Free energy of the Ising antiferromagnet in a field on the triangular lattice with third neighbours

The infinite triangular lattice with third neighbours has a site at each integer (x,y). Sites that differ by (1,0), (0,1) or (1,−1) share a bond of type 1, and those that differ by (2,0), (0,2) or (2,−2) share a bond of type 2. Each site has a spin + or −, and δᵢⱼ is 1 for equal spins and 0 otherwise, while uᵢ is 1 for + and 0 for −. The Boltzmann weight has a factor (2/3)^δᵢⱼ for each bond of type 1, (5/6)^δᵢⱼ for each bond of type 2 and 4^uᵢ for each site. Up to a shift of the energy's zero, that is H = −ΣJσᵢσⱼ − hΣσᵢ with βJ₁ = −0.203, βJ₂ = −0.091 and βh = 0.693. Z sums these weights on a box of N sites with free boundaries. Bound p = lim (ln Z)/N, which is −βf per site.

Bounds are rounded outwards (lower ones down, upper ones up). Gaps and percentages come from the printed numbers, unless stated otherwise.

Give the states +, − independent probabilities (5/8, 3/8) on every site. By Gibbs–Bogoliubov, p is at least any state's entropy plus its mean log weight, here 0.6616 + (51/32) ln(2/3) + (51/32) ln(5/6) + (5/8) ln 4, so p ≥ 0.5912.

Order the sites by y, then x, and write the weight as a product of one factor W per site, which depends on that site and on a few earlier ones, its shield. Summing over the last site turns its W into a number R(shield), and so on backwards, so each site multiplies Z by between min R and max R. Moving a positive factor from some sites in one W to their translates in another leaves p unchanged, and can make R more even. Site 0 is the origin, and its shield is the first k of 1, 2, … = (−1,0), (−2,0), (1,−1), (0,−1), (2,−2), (0,−2), (2,−1), (3,−1), (3,−2), (−1,−1), (1,−2), (4,−2), (4,−1).

With nothing moved, only the sites that interact with site 0 matter.
W = (2/3)^(δ₀₁ + δ₀₃ + δ₀₄) · (5/6)^(δ₀₂ + δ₀₅ + δ₀₆) · 4^u₀. The 64 sums run from R(+++++−) = 200/243 + 5/6 = 805/486 to R(−−−−−−) = 4 + 125/729 = 3041/729.
Hence 805/486 ≤ e^p ≤ 3041/729, and 0.504 ≤ p ≤ 1.429.

At k = 6, move factors from 3,4 to 0,1; 1 to 0; 2 to 0; 3 to 0 and 4 to 0.
W = (2/3)^(δ₀₁ + δ₀₃ + δ₀₄) · (5/6)^(δ₀₂ + δ₀₅ + δ₀₆) · 4^u₀ · (7/6)^(−2u₀ + u₃ + u₄ + δ₀₁ − δ₃₄) · (7/8)^(u₀ − u₁) · (9/10)^(u₀ − u₂). The 64 sums run from R(+−−−++) = 1.224 + 0.363 = 1.587 to R(++++++) = 0.686 + 1.481 = 2.167.
Hence, rounding outwards, 1.587 ≤ e^p ≤ 2.168, and 0.461 ≤ p ≤ 0.774.

Next, arbitrary moved factors are optimized for each side separately, the lower one by a local search. The upper bound is then the Markov entropy decomposition, which replaces the entropy per site by that of a site given its shield. Gaps are relative to Δ = p − 0.5046, the gain over uniformly random states, which is 0.139 at the midpoint of the best bounds.
k | shield states | p ≥ | p ≤ | gap/Δ | time
6 | 64 | 0.597 | 0.710 | 81% | 0.2 s
7 | 128 | 0.615 | 0.668 | 38% | 0.2 s
8 | 256 | 0.617 | 0.665 | 35% | 0.5 s
9 | 512 | 0.622 | 0.663 | 29% | 0.6 s
10 | 1,024 | 0.629 | 0.661 | 23% | 1 s
11 | 2,048 | 0.636 | 0.652 | 12% | 2 s
12 | 4,096 | 0.638 | 0.650 | 8.6% | 9 s
13 | 8,192 | 0.6390 | 0.6475 | 6.1% | 38 s

Adding (2,−1) at k = 7 divides the gap by 2.1, while adding (3,−1) at k = 8 removes 9.4% of it. The Bethe approximation, 0.6559, lies 6.0% of Δ above the best upper bound. At k = 9, the upper bound is 1.429 with nothing moved, 0.895 with one-site factors, 0.667 with pairs and 0.663 with triples, as with all factors. Leaving one site that doesn't interact with site 0 out of the k = 9 shield raises the unrounded upper bound by these shares of Δ: (2,−1) 34%, (3,−1) 0.58%, (3,−2) 1.8%.

The local distribution that attains the k = 13 upper bound has, uncertified, ⟨δᵢⱼ⟩ = 0.456 on type 1, ⟨δᵢⱼ⟩ = 0.480 on type 2 and ⟨uᵢ⟩ = 0.614, against 0.531, 0.531 and 0.625 in the product state. With the weight 4^(uᵢ) changed to w^(uᵢ), w = 16/5 gives p ≤ 0.5125 and w = 5 gives p ≤ 0.7866. As p is convex in ln w, with slope ⟨uᵢ⟩, chords to p ≥ 0.6390 prove 0.566 ≤ ⟨uᵢ⟩ ≤ 0.662, averaged over sites.